Two coupled potential curves

(a) A particle on the line with two internal states has H = −d²/dx² + [[V₁, C], [C, V₂]] (ħ²/2m = 1), with V₁ = x² + 4x, V₂ = x² and C = 5. Enclose its lowest energy E₀.
(b) As in (a), with V₂ = x² + 1.

Bounds are rounded outwards (lower ones down, upper ones up). Gaps and percentages come from the rounded numbers as printed.

(a) Each channel obeys −d²/dx² ≥ W′ − W² with a W of its own. So with Uᵢ = Vᵢ + Wᵢ′ − Wᵢ², H ≥ E if U₁ > E and (U₁ − E)(U₂ − E) ≥ C² everywhere.

The uncoupled oscillators' W₁ = x + 2 and W₂ = x give the constants −3 and 1, so E₀ ≥ −1 − √(2² + 25) = −1 − √29 > −6.3852.

Take W₁ = W₂ = 4x/5 + 6/5, and E = −29/5. Then
  U₁ − E = 9x²/25 + 52x/25 + 129/25 = (9/25)(x + 26/9)² + 97/45
  U₂ − E = 9x²/25 − 48x/25 + 129/25
  (U₁ − E)(U₂ − E) − C² = 81x⁴/625 + 36x³/625 − 174x²/625 + 516x/625 + 1016/625 = (x + 3/2)²[(81/625)(x − 23/18)² + 2467/22250] + (9/89)(x + 179/60)²
so E₀ ≥ −29/5 = −5.8.

Take W₁ = 23x/25 + 36/25 and W₂ = 4x/5 + 1, and E = −143/25. Then
  U₁ − E = 96x²/625 + 844x/625 + 2854/625 = (96/625)(x + 211/48)² + 959/600
  U₂ − E = 9x²/25 − 8x/5 + 138/25
  (U₁ − E)(U₂ − E) − C² = 864x⁴/15625 + 3756x³/15625 + 5174x²/15625 + 2312x/15625 + 3227/15625 = (864/15625)(x² + 313x/144 + 5/8)² + (287/375000)(x − 426/287)² + 32869/179375
so E₀ ≥ −143/25 = −5.72.

Upper bound. Put exp(−a(x − bᵢ)²/2) in channel i, with overlap exp(−a(b₁ − b₂)²/4). For a = 11/12, b₁ = −19/12 and b₂ = −5/4, the channels' energies are 11/24 + 6/11 − 551/144 = −4471/1584 and 11/24 + 6/11 + 25/16 = 1355/528, and their coupling is 5e^(−11/432). So E₀ ≤ −203/1584 − √((97/36)² + 25e^(−11/216)) < −5.6976.

So −5.7200 ≤ E₀ ≤ −5.6976, a gap of 2.5% of the height above the lower adiabatic curve's minimum (0.883). Numerically (uncertified) E₀ ≈ −5.69860. On the same scale the lower bounds −6.3852, −5.8000 and −5.7200 miss it by 78%, 11% and 2.4%, and the upper by 0.11%.

(b) The uncoupled oscillators' W₁ = x + 2 and W₂ = x give the constants −3 and 2, so E₀ ≥ −1/2 − √((5/2)² + 25) = −1/2 − 5√5/2 > −6.091.

Take W₁ = W₂ = 4x/5 + 13/10, and E = −67/12. Then
  U₁ − E = 9x²/25 + 48x/25 + 352/75 = (9/25)(x + 8/3)² + 32/15
  U₂ − E = 9x²/25 − 52x/25 + 427/75
  (U₁ − E)(U₂ − E) − C² = 81x⁴/625 − 36x³/625 − 159x²/625 + 2192x/1875 + 9679/5625 = (81/625)(x² − 2x/9 − 7/3)² + (43/125)(x + 194/129)² + 2294/9675
so E₀ ≥ −67/12 > −5.584.

For a = 5/6, b₁ = −5/3 and b₂ = −4/3, the channels' energies are 5/12 + 3/5 − 35/9 = −517/180 and 5/12 + 3/5 + 25/9 = 683/180, and their coupling is 5e^(−5/216). So E₀ ≤ 83/180 − √((10/3)² + 25e^(−5/108)) < −5.453.

So −5.584 ≤ E₀ ≤ −5.453, a gap of 15% of the height above the lower adiabatic curve's minimum (0.901). Numerically (uncertified) E₀ ≈ −5.4589. On the same scale the lower bounds −6.091 and −5.584 miss it by 70% and 14%, and the upper by 0.65%.